Which orbitals give the best lower bound from a few operators: 8 electrons in 6 orbitals of diaziridine with its N3–H7 bond stretched to 1.55 Å

Diaziridine (CH₄N₂, SMILES C1NN1, with its heavy atoms numbered from the left), with its N3–H7 bond stretched from 1.02 to 1.55 Å. Bond lengths in Å: N2–N3 1.45. We keep 8 electrons in 6 atom-centred combinations of RHF/cc-pVDZ orbitals, and freeze the other 16. They are 1 = sp(N2→N3), 2 = sp(N3→N2), 3 = sp(N3), 4 = sp(N2), 5 = sp(N3→H7), 6 = s(H7).

Let a_p and b_p remove an up and a down electron from orbital p, and E_pq = a_p†a_q + b_p†b_q. Then H = Σ h_pq E_pq + ½ Σ (pq|rs) (E_pq E_rs − δ_qr E_ps) is defined by these rounded integrals, with h_pq = h_qp and (pq|rs) = (qp|rs) = (rs|pq). Any others are set to zero. That can drop small repulsion integrals, apart from their mean field, which we add to h. With that and the rounding, this H is only a model of the active space. Energies are in millihartree.
h11 = −3657, h22 = −4038, h33 = −3812, h44 = −3353, h55 = −3801, h66 = −2421, h12 = −390, h13 = −61, h14 = −257, h15 = −36, h16 = 7, h23 = −239, h24 = 7, h25 = −110, h26 = −34, h34 = 49, h35 = −132, h36 = −92, h45 = −44, h46 = 7, h56 = −112
(11|11) = 866, (11|22) = 497, (11|33) = 350, (11|44) = 654, (11|55) = 383, (11|66) = 232, (22|22) = 873, (22|33) = 656, (22|44) = 358, (22|55) = 702, (22|66) = 313, (33|33) = 782, (33|44) = 270, (33|55) = 641, (33|66) = 300, (44|44) = 768, (44|55) = 302, (44|66) = 217, (55|55) = 790, (55|66) = 379, (66|66) = 688
(12|12) = 15, (13|13) = 6, (14|14) = 66, (23|23) = 73, (24|24) = 5, (25|25) = 60, (35|35) = 80, (56|56) = 10
(11|12) = 9, (11|13) = −32, (11|14) = 48, (11|15) = −9, (11|16) = −11, (11|23) = 47, (11|24) = 5, (11|25) = 14, (11|26) = 6, (11|34) = −6, (11|35) = −15, (11|36) = 6, (11|56) = −5, (22|12) = 11, (22|13) = 7, (22|14) = 37, (22|15) = 6, (22|16) = −6, (22|23) = 60, (22|24) = −28, (22|25) = 18, (22|26) = 8, (22|34) = −8, (22|36) = 10, (22|56) = −26, (33|12) = −13, (33|13) = 25, (33|14) = 20, (33|15) = 11, (33|16) = −4, (33|23) = −4, (33|24) = −24, (33|25) = −30, (33|26) = 7, (33|35) = −6, (33|36) = 13, (33|45) = −5, (33|56) = −26, (44|12) = −12, (44|13) = −27, (44|14) = 15, (44|15) = −5, (44|23) = 28, (44|24) = 18, (44|25) = 16, (44|26) = 4, (44|35) = −6, (44|45) = −5, (55|12) = −8, (55|13) = 14, (55|14) = 29, (55|15) = 10, (55|23) = 4, (55|24) = −21, (55|25) = 24, (55|26) = 5, (55|34) = −6, (55|35) = 55, (55|36) = 6, (55|45) = −10, (55|56) = −16, (66|13) = 5, (66|14) = 19, (66|15) = 7, (66|23) = −9, (66|25) = 14, (66|35) = 44, (66|36) = −13, (66|56) = 5
(12|14) = 8, (12|23) = 11, (12|25) = 4, (12|35) = −4, (13|23) = −8, (13|25) = −4, (13|35) = 5, (14|15) = 4, (14|24) = −6, (14|25) = 10, (14|34) = −5, (14|35) = 4, (15|23) = −4, (15|35) = 4, (23|25) = 8, (23|34) = −5, (23|35) = −21, (24|25) = 4, (25|26) = −4, (25|35) = 19, (25|36) = −4, (25|56) = 4, (35|36) = −8, (35|45) = −5, (35|56) = 7

E₀ is the lowest energy of this finite-basis H for 8 electrons with total spin 0. ⟨H⟩ is linear in the moments γ_pq = ⟨E_pq⟩ and Γ(pq|rs) = ⟨E_pq E_rs⟩ − δ_qr γ_ps, the spin-free one- and two-electron reduced density matrices (RDMs). As H is real, we can take the state to be real, with γ_pq = γ_qp and Γ(pq|rs) = Γ(rs|pq) = Γ(qp|sr). Minimizing ⟨H⟩ over all values of the moments that meet a chosen set of necessary conditions is a semidefinite program, and gives a lower bound (the variational 2-RDM method, or bootstrap).

Our operators are the excitations E_pq, the triplet excitations M_pq = √6 b_p†a_q, the singlet pairs S_pq = b_q a_p + b_p a_q, the triplet pairs T_pq = √6 a_q a_p, the hole pairs S† and T†, and c_p = √2 a_p and c†. The square roots only clear fractions. Averaging a state over all directions of its spin leaves γ and Γ unchanged, so we always do so, for trial states too. Then γ and Γ determine the averages of our operators' products. Normal ordering gives
⟨E_pq†E_rs⟩ = δ_pr γ_qs + Γ(qp|rs)
⟨M_pq†M_rs⟩ = 3δ_pr γ_qs − Γ(qp|rs) − 2Γ(qs|rp)
⟨S_pq†S_rs⟩ = Γ(pr|qs) + Γ(ps|qr)

The N-representability conditions that we impose are:
- Sum rules, two for the number of electrons and one for the total spin: Σ γ_pp = 8, Σ_r Γ(pq|rr) = 7γ_pq and Σ_r Γ(pr|rq) = −2γ_pq.
- Box bounds: 0 ≤ γ_pp ≤ 2, 0 ≤ Γ(pp|qq) ≤ 4, and any other γ is within ±1 and Γ within ±2.
- ⟨A†A⟩ ≥ 0 for each single operator A above.
- The square O†O has ⟨O†O⟩ ≥ 0 for every real combination O of the operators in a chosen basis, so that their moment matrix ⟨A†B⟩ is positive semidefinite. It has a block for each type of operator, and the constant 1 counts as type E. Complete blocks give the P (S, T), Q (S†, T†) and G (E, M) conditions.

This H is small enough to diagonalize, so we do that first. To make a trial state, we take the main kets of the exact lowest state, and optimize and round their amplitudes. This trial state, which we don't normalize, gives an upper bound. In its kets, pq creates the singlet pair a_p†b_q† + a_q†b_p†, and pp creates a_p†b_p†.
ψ = 50|12 33 44 56⟩ + 39|11 33 44 56⟩ + 39|22 33 44 56⟩ + 35|12 33 44 55⟩ + 31|11 33 44 55⟩ + 26|12 33 44 66⟩ + 25|22 33 44 55⟩ + 25|22 33 44 66⟩ + 18|11 33 44 66⟩ − 8|11 33 46 55⟩ − 7|12 33 46 55⟩ + 4|11 33 45 66⟩ + 4|12 33 45 66⟩ − 4|22 33 46 55⟩ − 3|12 36 44 55⟩ − 3|12 44 55 66⟩ + 3|16 25 33 44⟩ + 3|22 33 45 66⟩ − 2|11 22 33 56⟩ − 2|11 22 44 55⟩ − 2|11 22 44 56⟩ − 2|11 24 33 56⟩ − 2|11 36 44 55⟩ − 2|11 44 55 66⟩ − 2|12 35 44 66⟩ + 2|15 33 44 66⟩ − 2|16 22 33 44⟩ − 2|16 33 44 55⟩ − 2|22 36 44 55⟩ − 2|22 44 55 66⟩ − 2|26 33 44 55⟩ − |11 24 33 66⟩ + |11 26 33 44⟩ − |11 35 44 66⟩ − |13 22 44 56⟩ − |22 35 44 66⟩ + |25 33 44 66⟩
Its energy is U ≈ −17340.715, and its correlation energy, counted from the determinant of its most occupied natural orbitals, is 71. The orbitals hold 1.01, 0.99, 1.99, 1.98, 1.10 and 0.93 electrons. By the gap we mean U minus the lower bound, and by a gain or loss a rise or fall of the lower bound. We also solve with complete blocks beforehand, and use that bound and E₀ to judge our progress and decide when to stop.

We start with these operators in the basis:
Complete blocks: S†, T†
The bound is then −17661.

A complete block is the same condition in any orbitals, but a few operators are not, and nor are the box bounds. We add up to 22 operators in these orbitals, and then start again in localized orbitals that span the same space. To set that budget, we made a first run in each set of orbitals, not shown here. Each could go past 14 operators while its gap was still large, but had to stop once it had 26 or more. They added 26 and 22 respectively. We took the smallest number, but at least 14. At each step we look for single operators or small groups that would rule out the current minimizer, and shortlist them, mainly by cheap estimates that use ψ. We try each candidate by solving again, and keep the one that raises the bound most per operator. Those that we show or work through are picked afterwards: the winner, and a sample that favours large gains and violations. Choices are made before rounding, and ties or very near ties are broken arbitrarily. Gains, losses and computed bounds follow from the rounded gaps, so a very small gain or loss shows as zero. Moments, matrix entries, weights and other diagnostics are each rounded from unrounded values, so they can disagree in the last digits, or show as zero when small. Numbers are computed in floating point unless they are called proved. Proved bounds are rounded outwards, and the windows between them come from the printed numbers, as do percentages. By the minimizer we mean the optimal moments, taken near their analytic centre if they aren't unique.

In tables, O combines the new operators, and perhaps some already in the basis, so that its square has a negative average at the minimizer.

Steps 1 to 12, showing only what we keep:
step | gap | add | O | ⟨O†O⟩ | in ψ | gain
1 | 320 | M61, M62 | M61 − M62 | −5.4 | 0.09 | 167
2 | 153.2 | M15, M16 | M15 − 0.7 M16 − 0.7 M62 | −4.2 | 1.2 | 27.1
3 | 126.1 | M31 | M31 − 0.7 M61 + 0.7 M62 | −0.41 | 0.055 | 8.0
4 | 118.1 | M21, M22 | M21 − 0.7 M22 | −0.70 | 0.040 | 16.3
5 | 101.8 | E11, E21, E22, E55 | E11 − E55 + 0.7 E21 − 0.6 E22 | −0.76 | 0.43 | 21.0
6 | 80.8 | E12 | E11 − 0.6 E12 − 0.5 E55 | −0.071 | 0.11 | 17.8
7 | 63.0 | M56, M66 | M56 + 0.4 M66 | −0.30 | 0.062 | 13.7
8 | 49.3 | M51 | M31 + M51 + 0.8 M62 | −0.38 | 0.29 | 7.3
9 | 42.0 | E45 | E11 − E45 − 0.4 E12 − 0.4 E55 | −0.082 | 0.11 | 5.2
10 | 36.8 | M25 | M62 + 0.8 M25 − 0.8 M61 + 0.7 M16 | −0.70 | 0.38 | 3.2
11 | 33.6 | E44 | E22 + 0.9 E12 − 0.8 E11 − 0.6 E44 − 0.5 E21 + 0.5 E55 | −0.044 | 0.049 | 2.3
12 | 31.3 | M52 | M51 − 0.9 M15 + 0.9 M16 − 0.9 M52 | −0.36 | 0.37 | 1.6

The dual solution is a certificate: it writes ⟨H⟩ as the bound plus nonnegative terms, such as weighted squares. A term's slack is its value in ψ, so the slacks add up to the gap and show where the bound, or ψ, falls short. In a tight certificate, an operator's square can therefore have a large weight only if the operator nearly annihilates ψ. A certificate's split into squares isn't unique, so squares that we quote in different places can come from different splits.

Step 13. The gap is 29.72. We try 29 candidates, and show 9.
Terms with most slack, taking at most one from each block: the square of S33† + 0.74 S44† − 0.69 S13† + 0.49 S11† + … with weight 49 has 6; the square of M62 − 0.79 M61 + 0.51 M31 + 0.31 M51 + … with weight 42 has 5.
The off-diagonal moments that lower the minimizer's energy most, relative to ψ, are γ14 = 0.046 (0.016 in ψ; coefficient −514 in ⟨H⟩, counting every term with this moment), γ35 = 0.048 (0.028 in ψ; coefficient −264 in ⟨H⟩) and γ25 = 0.055 (0.031 in ψ; coefficient −220 in ⟨H⟩).
add | O | ⟨O†O⟩ | in ψ | gain
E13 | E11 − 0.6 E12 + 0.5 E21 − 0.5 E22 − 0.35 E55 − 0.1 E13 | −0.0058 | 0.030 | 1.38
E23 | E11 − 0.6 E12 + 0.5 E21 − 0.5 E22 − 0.36 E55 + 0.1 E23 | −0.0052 | 0.031 | 1.42
E42, E65, E66 | E66 + 0.9 E42 − 0.5 E22 − 0.4 E65 | −0.18 | 0.16 | 3.06
E56 | E11 − 0.6 E12 − 0.6 E55 + 0.3 E21 − 0.3 E22 + 0.3 E56 | −0.034 | 0.030 | 1.18
E65, E66 | E66 − 0.4 E65 − 0.3 E22 − 0.2 E11 | −0.065 | 0.094 | 1.62
M35 | M62 + 0.9 M35 − 0.9 M61 | −0.17 | 0.095 | 0.87
M36 | M36 + 0.6 M15 − 0.6 M16 | −0.11 | 0.14 | 1.27
M53 | M56 + 0.5 M66 − 0.1 M53 | −0.015 | 0.026 | 1.30
S56, S66 | S66 − 0.5 S56 | −0.21 | 0.028 | 1.82
We keep E23, which moves an electron from sp(N3) to sp(N3→N2).

Step 14. The gap is 28.30. We try 30 candidates, and show 15.
(a) The minimizer has Γ(13|65) = 0.04 (0.00 in ψ; coefficient 0 in ⟨H⟩) and Γ(11|56) = 0.81 (0.88 in ψ; coefficient −10 in ⟨H⟩). For A = M36, B = M15 and C = M16,
⟨A†A⟩ = 3γ66 − 2Γ(33|66) − Γ(36|63) = 0.01
⟨A†B⟩ = −2Γ(13|65) − Γ(15|63) = −0.06, ⟨B†B⟩ = 3γ55 − 2Γ(11|55) − Γ(15|51) = 1.50
⟨A†C⟩ = −2Γ(13|66) − Γ(16|63) = 0.07, ⟨B†C⟩ = 3γ56 − 2Γ(11|56) − Γ(15|61) = 1.38, ⟨C†C⟩ = 3γ66 − 2Γ(11|66) − Γ(16|61) = 1.35
So O = A + 0.6B − 0.6C has ⟨O†O⟩ = −0.11, against 0.14 in ψ.
Adding M36 gains 1.40.
(b) The minimizer has Γ(56|66) = 0.408 (0.382 in ψ; coefficient 10 in ⟨H⟩) and γ66 = 0.912 (0.930 in ψ). For A = M56, B = M66 and C = M53,
⟨A†A⟩ = 3γ66 − 2Γ(55|66) − Γ(56|65) = 0.651
⟨A†B⟩ = −3Γ(56|66) = −1.225, ⟨B†B⟩ = 3γ66 − 3Γ(66|66) = 2.331
⟨A†C⟩ = 3γ36 − Γ(35|56) − 2Γ(36|55) = 0.111, ⟨B†C⟩ = −Γ(35|66) − 2Γ(36|65) = 0.26, ⟨C†C⟩ = 3γ33 − 2Γ(33|55) − Γ(35|53) = 2.62
So O = A + 0.5B − 0.1C has ⟨O†O⟩ = −0.013, against 0.026 in ψ.
Adding M53 gains 1.25.
(c) The minimizer has Γ(66|66) = 0.14 (0.22 in ψ), Γ(56|66) = 0.408 (0.382 in ψ; coefficient 10 in ⟨H⟩), Γ(55|66) = 0.75 and Γ(56|65) = 0.59. For O = S66 − 0.5 S56,
⟨O†O⟩ = 2Γ(66|66) + 0.25[Γ(55|66) + Γ(56|65)] − 2Γ(56|66) = 0.28 + 0.34 − 0.82 = −0.20, against 0.028 in ψ.
Adding S56 and S66 gains 1.81.
Gains from other candidates: E14 → 1.17; E31 → 0.59; E31 and E66 → 1.93; E42 and E66 → 2.24; E56 → 1.24; E65 and E66 → 1.58; M24 → 0.37; M33 → 1.20; M35 → 0.78; M41 → 0.72; M43 → 0.66; M55 → 0.97.
We keep M36, which moves an electron from s(H7) to sp(N3) and flips its spin. Since M36 puts an electron into the nearly full sp(N3), it nearly annihilates ψ, and its square averages to only 0.011 there. The new certificate has M36 in the square of M36 − 0.61 M56 + 0.49 M15 − 0.45 M16 + …, with weight 13, and its cross terms with M36 supply 30 of the coefficient 88 of Γ(35|66) in ⟨H⟩.

Step 15. The gap is 26.90. We try 24 candidates, and show 10.
add | O | ⟨O†O⟩ | in ψ | gain
1 | E11 + E22 + 0.26 E44 − 2.5 | −0.018 | 0.0068 | 0.74
E14 | E11 − 0.6 E12 − 0.53 E22 + 0.5 E21 − 0.33 E55 − 0.1 E14 | −0.0038 | 0.026 | 1.17
E24 | E11 − 0.6 E12 − 0.57 E22 + 0.55 E21 − 0.34 E55 + 0.1 E24 | −0.0019 | 0.025 | 1.02
E33 | E11 − 0.53 E33 − 0.4 E12 + 0.34 E21 − 0.24 E55 + 0.2 E44 | −0.0063 | 0.014 | 1.35
E42 | E42 − 0.5 E11 + 0.5 E12 | −0.027 | 0.022 | 0.53
M33 | M56 + 0.9 M33 − 0.6 M36 + 0.5 M66 | −0.043 | 0.021 | 1.09
M41 | M41 + 0.6 M21 − 0.5 M22 + 0.2 M51 | −0.089 | 0.0081 | 0.74
M42 | M42 − 0.5 M21 + 0.4 M22 + 0.1 M52 | −0.056 | 0.0067 | 0.62
M46 | M46 + 0.5 M16 − 0.4 M15 | −0.073 | 0.092 | 0.50
M53 | M56 − 0.7 M36 + 0.5 M66 − 0.1 M53 | −0.032 | 0.020 | 1.28
We keep E33, which counts the electrons in sp(N3).

With 22 operators added, the bound is −17366.27 and the gap is 25.55.

The sum-of-squares certificate for the conditions that we chose, rounded to rational numbers and verified in exact arithmetic, proves E₀ ≥ −17366.27. These are some of its main squares:
weight | operator | slack
171 | E11 − 0.66 E22 − 0.64 E12 + 0.58 E21 + … | 3.6
69 | M56 + 0.51 M66 − 0.18 M36 + 0.1 M62 + … | 1.7
44 | M62 − 0.79 M61 + 0.25 M31 + 0.23 M51 + … | 4.5
The operator E11 − E12 takes an electron from the antibonding combination of sp(N2→N3) and sp(N3→N2), φ1 − φ2 (where φ_p is orbital p), which holds only 0.03 electrons. So its square averages to only 0.084 in ψ, against 1.4 for E11 alone.
To see why M56 and M66 go together, note that M56|12 33 44 66⟩ = −M66|12 33 44 56⟩. These kets have amplitudes 26 and 50 in ψ, so they cancel in M56 + 0.52 M66. Its square averages to 0.023 in ψ, against 0.64 for M56 alone.
The operator M62 − M61 takes an electron from the antibonding combination of sp(N3→N2) and sp(N2→N3), φ2 − φ1, which holds only 0.03 electrons. So its square averages to only 0.094 in ψ, against 1.5 for M62 alone.

With the trial state, we have proved −17366.27 ≤ E₀ ≤ −17340.71, a window of 25.56, or 36% of ψ's correlation energy. Our earlier diagonalization gave E₀ ≈ −17343.68, so the lower bound is off by 22.59 and the upper by 2.97.

Now take localized orbitals. In terms of the first set of orbitals χ, they are:
1 = σ(N2–N3) ≈ 0.71χ1 + 0.71χ2
2 = sp(N3) ≈ χ3
3 = sp(N2) ≈ χ4 + 0.06χ5 − 0.08χ6
4 = σ(N3–H7) ≈ 0.74χ5 + 0.67χ6
5 = σ*(N3–H7) ≈ −0.10χ4 + 0.67χ5 − 0.74χ6
6 = σ*(N2–N3) ≈ 0.71χ1 − 0.71χ2
The integrals are rounded afresh, so E₀ may change a little:
h11 = −4241, h22 = −3811, h33 = −3355, h44 = −3298, h55 = −2923, h66 = −3446, h12 = −202, h13 = −185, h14 = −113, h15 = −12, h16 = 186, h23 = 53, h24 = −172, h25 = −32, h26 = 128, h34 = −107, h35 = 18, h36 = −197, h45 = −667, h46 = 50, h56 = −2
(11|11) = 719, (11|22) = 489, (11|33) = 493, (11|44) = 405, (11|55) = 406, (11|66) = 667, (22|22) = 782, (22|33) = 271, (22|44) = 461, (22|55) = 478, (22|66) = 517, (33|33) = 757, (33|44) = 266, (33|55) = 263, (33|66) = 515, (44|44) = 564, (44|55) = 547, (44|66) = 408, (55|55) = 570, (55|66) = 416, (66|66) = 676
(12|12) = 31, (13|13) = 30, (14|14) = 17, (15|15) = 15, (16|16) = 185, (24|24) = 36, (25|25) = 46, (26|26) = 48, (35|35) = 9, (36|36) = 42, (45|45) = 178, (46|46) = 16, (56|56) = 19
(11|12) = 36, (11|13) = 27, (11|14) = 16, (11|23) = −10, (11|25) = −13, (11|26) = −55, (11|34) = 18, (11|35) = −11, (11|36) = 46, (11|45) = 131, (11|46) = −23, (22|12) = 15, (22|15) = −11, (22|16) = −152, (22|25) = −12, (22|26) = 21, (22|34) = 12, (22|35) = 15, (22|36) = 35, (22|45) = 171, (22|46) = 15, (22|56) = 30, (33|13) = 23, (33|14) = 8, (33|16) = 145, (33|26) = −39, (33|35) = −53, (33|45) = 41, (33|46) = −16, (33|56) = −12, (44|13) = 12, (44|14) = 19, (44|15) = 19, (44|16) = −95, (44|24) = 41, (44|25) = 39, (44|26) = 11, (44|35) = 22, (44|36) = 26, (44|45) = 34, (55|12) = 8, (55|14) = 13, (55|15) = 14, (55|16) = −102, (55|24) = 28, (55|25) = 31, (55|35) = 25, (55|36) = 26, (55|45) = 20, (66|12) = 21, (66|13) = 16, (66|14) = 10, (66|26) = −38, (66|34) = 14, (66|35) = −14, (66|36) = 33, (66|45) = 139, (66|46) = −17
(12|16) = −19, (12|25) = −8, (12|26) = −33, (12|45) = 8, (13|14) = 8, (13|16) = 16, (13|36) = 30, (13|56) = −8, (14|15) = 14, (14|16) = −11, (14|25) = 8, (14|45) = 11, (14|46) = −14, (14|56) = −15, (15|16) = −8, (15|24) = 8, (15|25) = 10, (15|46) = −12, (15|56) = −14, (16|26) = −10, (16|35) = −23, (16|36) = −9, (16|45) = −60, (16|56) = −8, (24|25) = 39, (24|26) = 12, (24|45) = 9, (25|26) = 15, (26|46) = 8, (34|45) = 16, (36|45) = 11, (46|56) = 16

As before, we first diagonalize H, solve with complete blocks, and make a trial state:
ψ = 200|11 22 33 44⟩ − 44|11 22 33 55⟩ − 22|22 33 44 66⟩ − 7|11 24 33 55⟩ − 7|11 33 44 55⟩ − 6|11 33 44 66⟩ − 5|11 22 44 66⟩ + 5|22 33 55 66⟩ + 4|11 25 33 44⟩ − 4|12 33 44 66⟩ − 4|14 22 33 56⟩ − 3|11 22 34 55⟩ − 3|13 22 44 66⟩ + 3|16 22 33 45⟩ + 3|16 22 35 44⟩ − 2|11 22 33 45⟩ + 2|11 22 35 44⟩ − 2|11 22 36 45⟩ − 2|11 33 44 56⟩ − 2|15 22 33 44⟩ − |11 22 33 66⟩ − |11 22 35 46⟩ − |11 22 44 55⟩ + |11 22 55 66⟩ − |11 26 33 44⟩ + |11 33 55 66⟩ + |12 33 55 66⟩ + |13 22 55 66⟩ + |24 33 55 66⟩
Its energy is U ≈ −17347.395, and its correlation energy, counted from its first ket, is 71. The orbitals hold 1.97, 1.99, 2.00, 1.90, 0.11 and 0.03 electrons.

With the same starting basis, the bound is −17521.4.

Step 1. The gap is 174.0. We try 12 candidates, and show 7.
Terms with most slack: the square of S46† − 0.78 S15† + 0.67 S56† − 0.56 S14† + … with weight 64 has 58; the square of T14† + 0.4 T13† + 0.32 T15† + 0.26 T46† + … with weight 82 has 29.
(a) The minimizer has Γ(56|56) = −1.72 (0.00 in ψ; coefficient 19 in ⟨H⟩), Γ(55|55) = 0.11 and Γ(66|66) = 0. For O = S55 + S66,
⟨O†O⟩ = 2Γ(55|55) + 2Γ(66|66) + 4Γ(56|56) = 0.22 + 0.00 − 6.88 = −6.66, against 0.27 in ψ.
Adding S55 and S66 gains 22.1.
(b) The minimizer has γ55 = 0.21, γ66 = 0.12 and Γ(56|65) = −0.06. For O = E56 + E65,
⟨O†O⟩ = [γ66 + Γ(56|65)] + [γ55 + Γ(56|65)] + 2Γ(56|56) = 0.06 + 0.15 − 3.44 = −3.23, against 0.15 in ψ.
Adding E56 and E65 gains 20.6.
(c) The minimizer has Γ(45|66) = −0.29 (0.00 in ψ; coefficient 278 in ⟨H⟩), Γ(46|65) = −0.24 (0.00 in ψ; coefficient 32 in ⟨H⟩), Γ(55|66) = 0.21 (0.01 in ψ), Γ(44|66) = 0.12 and Γ(46|64) = 0.05. For O = M46 − M56,
⟨O†O⟩ = [3γ66 − 2Γ(44|66) − Γ(46|64)] + [3γ66 − 2Γ(55|66) − Γ(56|65)] + 2[2Γ(45|66) + Γ(46|65)] = 0.07 + 0.00 − 1.64 = −1.57, against 0.10 in ψ.
Adding M46 and M56 gains 31.5.
Gains from other candidates: M45 and M55 → 12.1; M56 and M65 → 22.2; S45 and S55 → 21.6; S46 and S56 → 22.2.
We keep M46 and M56. Since M56 takes an electron from the nearly empty σ*(N2–N3), it nearly annihilates ψ, and its square averages to only 0.086 there. The new certificate has M56 in the square of M56 − 0.61 M46, with weight 51, and its cross terms with M56 supply 125 of the coefficient 278 of Γ(45|66) in ⟨H⟩.

Step 2. The gap is 142.5. We try 30 candidates, and show 7.
Off the diagonal, the energy is lowered most by Γ(16|45) = 0.71 (0.10 in ψ; coefficient −120 in ⟨H⟩), Γ(22|45) = −0.19 (−0.03 in ψ; coefficient 342 in ⟨H⟩), Γ(16|33) = −0.16 (0.00 in ψ; coefficient 290 in ⟨H⟩) and Γ(56|56) = −1.80 (0.00 in ψ; coefficient 19 in ⟨H⟩).
add | O | ⟨O†O⟩ | in ψ | gain
E56, E65 | E56 + E65 | −3.6 | 0.15 | 21.2
M16, M26, M66 | M66 − 0.7 M16 + 0.5 M26 | −1.2 | 0.06 | 19.6
M26 | M26 + 0.9 M56 | −0.42 | 0.077 | 3.5
M64 | M46 − 0.9 M56 + 0.3 M64 | −0.57 | 0.60 | 11.1
M65 | M56 − M65 | −10 | 0.4 | 21.4
M66 | M66 + 0.8 M56 | −0.28 | 0.065 | 0.1
S55, S66 | S55 + S66 | −6.8 | 0.27 | 20.7
We keep M65, which moves an electron from σ*(N3–H7) to σ*(N2–N3) and flips its spin.

Step 3. The gap is 121.1. We try 31 candidates, and show 9.
Terms with most slack: the square of T14† + 0.41 T15† + 0.4 T13† + 0.27 T56† + … with weight 80 has 32; the square of S15† + 0.76 S14† − 0.5 S56† + 0.48 S26† + … with weight 61 has 32.
add | O | ⟨O†O⟩ | in ψ | gain
E16, E45, E54 | E16 − 0.7 E45 − 0.5 E54 | −0.44 | 0.21 | 18.6
E16, E45, E54, E61 | E16 − E45 − 0.5 E54 + 0.5 E61 | −1.2 | 0.35 | 30.7
M15 | M15 + 0.9 M65 | −0.64 | 0.26 | 4.3
M21 | M56 + 0.6 M21 − 0.5 M65 | −0.092 | 0.18 | 1.6
M45 | M56 + 0.8 M45 | −0.67 | 0.27 | 1.3
M54 | M56 − 0.8 M65 − 0.1 M54 | −0.080 | 0.35 | 0.4
M55 | M65 − 0.9 M55 | −1.2 | 0.32 | 0.3
M66 | M66 + 0.9 M65 | −1.7 | 0.26 | 0.9
S15, S56 | S56 − 0.9 S15 | −0.38 | 0.091 | 6.2
We keep E16, E45, E54 and E61.

Step 4. The gap is 90.4. We try 31 candidates, and show 14.
Slack in each block or other part of the certificate, leaving out any that rounds to zero: single operators 1, E 2, M 6, S† 66, T† 15.
(a) The minimizer has Γ(16|66) = −0.26 (0.00 in ψ; coefficient 0 in ⟨H⟩) and Γ(16|55) = 0.18 (0.00 in ψ; coefficient −204 in ⟨H⟩). For A = E16, B = E66, C = E35 and D = E55,
⟨A†A⟩ = γ66 + Γ(16|61) = 0.09
⟨A†B⟩ = Γ(16|66) = −0.26, ⟨B†B⟩ = γ66 + Γ(66|66) = 0.26
⟨A†C⟩ = Γ(16|53) = 0.07, ⟨B†C⟩ = Γ(35|66) = 0.15, ⟨C†C⟩ = γ55 + Γ(35|53) = 0.11
⟨A†D⟩ = Γ(16|55) = 0.18, ⟨B†D⟩ = Γ(55|66) = 0.16, ⟨C†D⟩ = Γ(35|55) = −0.16, ⟨D†D⟩ = γ55 + Γ(55|55) = 0.29
So O = A + 0.8B − 0.7C − 0.7D has ⟨O†O⟩ = −0.82, against 0.17 in ψ.
Adding E35, E55 and E66 gains 44.9, and separately they gain 4.6, 9.7 and 19.8.
(b) The minimizer has Γ(16|66) = −0.26 (0.00 in ψ; coefficient 0 in ⟨H⟩), γ11 = 1.88, γ16 = −0.13, γ66 = 0.13, Γ(16|16) = −0.32, Γ(16|61) = −0.05 and Γ(66|66) = 0.13. For O = E16 + 0.8 E66 + 0.3 E61,
⟨O†O⟩ = [γ66 + Γ(16|61)] + 0.64[γ66 + Γ(66|66)] + 0.09[γ11 + Γ(16|61)] + 1.6Γ(16|66) + 0.6Γ(16|16) + 0.48[γ16 + Γ(16|66)] = 0.08 + 0.17 + 0.16 − 0.42 − 0.19 − 0.19 = −0.39, against 0.12 in ψ.
Adding E66 gains 19.8.
Gains from other candidates: E24 → 4.1; E26, E55 and E66 → 38.2; E34 → 3.2; E55 → 9.7; E55 and E66 → 34.4; E63 → 1.4; M15 → 9.8; M16 → 1.2; M26 and M66 → 17.3; M36 → 6.9; M66 → 2.0; S16, S26 and S66 → 22.5.
We keep E66, which counts the electrons in σ*(N2–N3).

Steps 5 to 15, showing only what we keep:
step | gap | add | O | ⟨O†O⟩ | in ψ | gain
5 | 70.6 | E55 | E45 − 0.6 E55 + 0.3 E54 | −0.14 | 0.090 | 14.6
6 | 56.0 | E35 | E35 − 0.8 E66 + 0.6 E55 | −0.27 | 0.11 | 10.5
7 | 45.5 | E26 | E26 − 0.6 E66 + 0.4 E55 | −0.11 | 0.054 | 3.2
8 | 42.3 | E56 | E56 − 0.8 E45 | −0.16 | 0.10 | 4.7
9 | 37.6 | E65 | E16 − 0.8 E65 + 0.7 E35 | −0.18 | 0.089 | 4.2
10 | 33.4 | E36 | E36 + 0.7 E66 − 0.5 E55 | −0.19 | 0.079 | 3.6
11 | 29.83 | E11, E25, E44, E46 | E25 − E66 + 0.9 E55 + 0.8 E46 − 0.5 E11 + 0.5 E44 | −0.27 | 0.063 | 10.09
12 | 19.74 | E63 | E45 + 0.7 E36 + 0.3 E54 + 0.1 E63 − 0.07 E61 | −0.012 | 0.024 | 1.61
13 | 18.13 | E15 | E15 − 0.9 E56 | −0.15 | 0.030 | 1.77
14 | 16.36 | E62 | E16 − 0.9 E26 + 0.2 E61 − 0.1 E62 − 0.06 E54 | −0.013 | 0.019 | 1.58
15 | 14.78 | E52 | E45 − 0.5 E15 − 0.5 E25 + 0.3 E54 − 0.1 E52 − 0.05 E61 | −0.012 | 0.015 | 1.37

With 22 operators added, the bound is −17360.81 and the gap is 13.41.

The sum-of-squares certificate for the conditions that we chose, rounded to rational numbers and verified in exact arithmetic, proves E₀ ≥ −17360.81. These are some of its main squares:
weight | operator | slack
386 | E16 − 0.25 E35 − 0.16 E45 + 0.15 E61 + … | 1.8
238 | E45 + 0.26 E66 − 0.25 E55 + 0.23 E54 + … | 0.7
105 | E26 + 0.36 E25 + 0.25 E36 + 0.23 E46 + … | 0.4
Note that E16|22 33 44 66⟩ = E61|11 22 33 44⟩. These kets have amplitudes −22 and 200 in ψ, so they cancel in E16 + 0.11 E61. Its square averages to 0.0077 in ψ, against 0.031 for E16 alone.

With the trial state, we have proved −17360.81 ≤ E₀ ≤ −17347.39, a window of 13.42, or 19% of ψ's correlation energy. Our earlier diagonalization gave E₀ ≈ −17348.14, so the lower bound is off by 12.67 and the upper by 0.75.

Each set of orbitals has its own trial state, and complete blocks would leave them gaps of 6.00 and 4.06. So to compare them, we give how far each gap is above that:
operators added, at most | atom-centred orbitals | localized orbitals
0 | 314 | 169.9
4 | 120.1 | 117.0
9 | 95.8 | 51.9
13 | 57.0 | 29.3
18 | 25.3 | 15.68
22 | 19.55 | 9.35